Lower bounds from smaller clusters, for a negative biexciton with hole mass 1 and electron mass 20 in a plane

Five point charges move in a continuous plane, with H = Σ pᵢ²/2mᵢ + Σᵢ<ⱼ qᵢqⱼ/rᵢⱼ and ħ = 1. Particles 1 to 5 have charges −1, −1, −1, +1, +1 and masses 20, 20, 20, 1, 1. E is the bottom of the spectrum, at zero total momentum. No exclusion principle is imposed, as if identical particles were bosons or all had different internal states. Labels such as 14 name groups of particles. Bound E by splitting H.

Bounds are rounded outwards (lower ones down, upper ones up). Gaps, and percentages of them, come from the printed numbers.

If H is split into pieces, E is at least the sum of their ground energies. An attraction −g/r with kinetic energy νk²/2, where the momentum k is conjugate to the separation, has the ground energy −2g²/ν. An isolated pair has ν = 1/mᵢ + 1/mⱼ:
attracting pairs | g | ν | energy alone
14, 15, 24, 25, 34, 35 | 1 | 1.05 | −40/21

Drop the repulsions (12, 13, 23, 45) and divide each particle's kinetic energy equally among its attractions. Rounded down, the pairs get ν₁₄ = ν₁₅ = ν₂₄ = ν₂₅ = ν₃₄ = ν₃₅ = 0.3583, so E ≥ −2[6 × 1/0.3583] ≥ −33.492. Tuning the shares was found to gain under 1%.

At zero total momentum p₁ can be eliminated, and any combination Σcₙpₙ with cⱼ − cᵢ = 1 (and c₁ = 0) is conjugate to the separation of i and j. A semidefinite program picks
k₁₄ = 0.23p₂ + 0.23p₃ + p₄ + 0.16p₅, ν₁₄ = 0.472
k₁₅ = 0.23p₂ + 0.23p₃ + 0.16p₄ + p₅, ν₁₅ = 0.472
k₂₄ = −0.23p₂ + 0.77p₄ − 0.07p₅, ν₂₄ = 0.472
k₂₅ = −0.23p₂ − 0.07p₄ + 0.77p₅, ν₂₅ = 0.472
k₃₄ = −0.23p₃ + 0.77p₄ − 0.07p₅, ν₃₄ = 0.472
k₃₅ = −0.23p₃ − 0.07p₄ + 0.77p₅, ν₃₅ = 0.472
To three decimals, Σνk² is 0.1p₂² + 0.1p₃² + 1.048p₄² + 1.048p₅² + 0.1p₂·p₃ + 0.1p₂·p₄ + 0.1p₂·p₅ + 0.1p₃·p₄ + 0.1p₃·p₅ + 0.099p₄·p₅, and twice the kinetic energy is 0.1p₂² + 0.1p₃² + 1.05p₄² + 1.05p₅² + 0.1p₂·p₃ + 0.1p₂·p₄ + 0.1p₂·p₅ + 0.1p₃·p₄ + 0.1p₃·p₅ + 0.1p₄·p₅. Unrounded, the latter minus the former is positive semidefinite. So E ≥ −2[6 × 1/0.472] ≥ −25.424.

A triple can also keep part of a repulsion. Each takes a positive part of the kinetic form, which fixes its three ν (rounded here, with their shares of the isolated values; the rest of each is spent in triples that lack that pair). Its energy is at least inf (hφ)/φ for its Hamiltonian h and any φ > 0 (Barta). Here log φ is a polynomial of 255 terms in compactified distances, and Bernstein expansions verify the infimum. With optimized shares:
145 (and likewise 245, 345): potential −0.25/r₁₄ − 0.25/r₁₅ + (1/3)/r₄₅, with ν₁₄ = 0.1482 (14%), ν₁₅ = 0.1482 (14%), ν₄₅ = 0.0395 (2.0%). Its pair 14 alone would have −0.8435, and the triple is above −0.8546.
124 (and likewise 125, 134, 135, 234, 235): potential −0.375/r₁₄ − 0.375/r₂₄ + 0.5/r₁₂, with ν₁₄ = 0.2920 (28%), ν₂₄ = 0.2920 (28%), ν₁₂ = 0.0034 (3.4%). Its pair 14 alone would have −0.9632, and the triple is above −1.0599.
So E ≥ −3 × 0.8546 − 6 × 1.0599 ≥ −8.924.

From above, 300 correlated Gaussians give E ≤ −5.401, in ball arithmetic. Relative to that energy:
pieces | E ≥ | gap | seconds
pairs, equal shares | −33.492 | 520% | –
pairs, mixed momenta | −25.424 | 371% | 0.01
triples | −8.924 | 65% | 41
Thus −8.924 ≤ E ≤ −5.401, from the row for triples. Triples close 82% of the gap that pairs leave.

The rest is uncertified. The triples' own trial energies add up to −8.852, so up to about 2.0% of their gap comes from bounding them, and the rest from the splitting. With the repulsions dropped, the best triples would give about −23.7. In the Gaussian state the repulsion is 5.22 (12, 13, 23) and 2.03 (45), or 36% of the pairs' gap of 20.023. Each triple's mean in that state exceeds its bound. The last column is the loss, relative to |E|, of the best splitting without that triple and its copies.
triple | mean | excess, over all copies | loss without it
145 (×3) | −0.3487 | 1.5177 | 21%
124 (×6) | −0.7259 | 2.0040 | 214%

The relaxations' optimal ⟨1/r⟩, beside the Gaussian state's:
pairs | coupling | pairs' optimum | triples' optimum | Gaussians
12, 13, 23 | +1 | dropped | 1.6 | 1.74
14, 15, 24, 25, 34, 35 | −1 | 8.47 | 3.9 | 3.01
45 | +1 | dropped | 0.79 | 2.03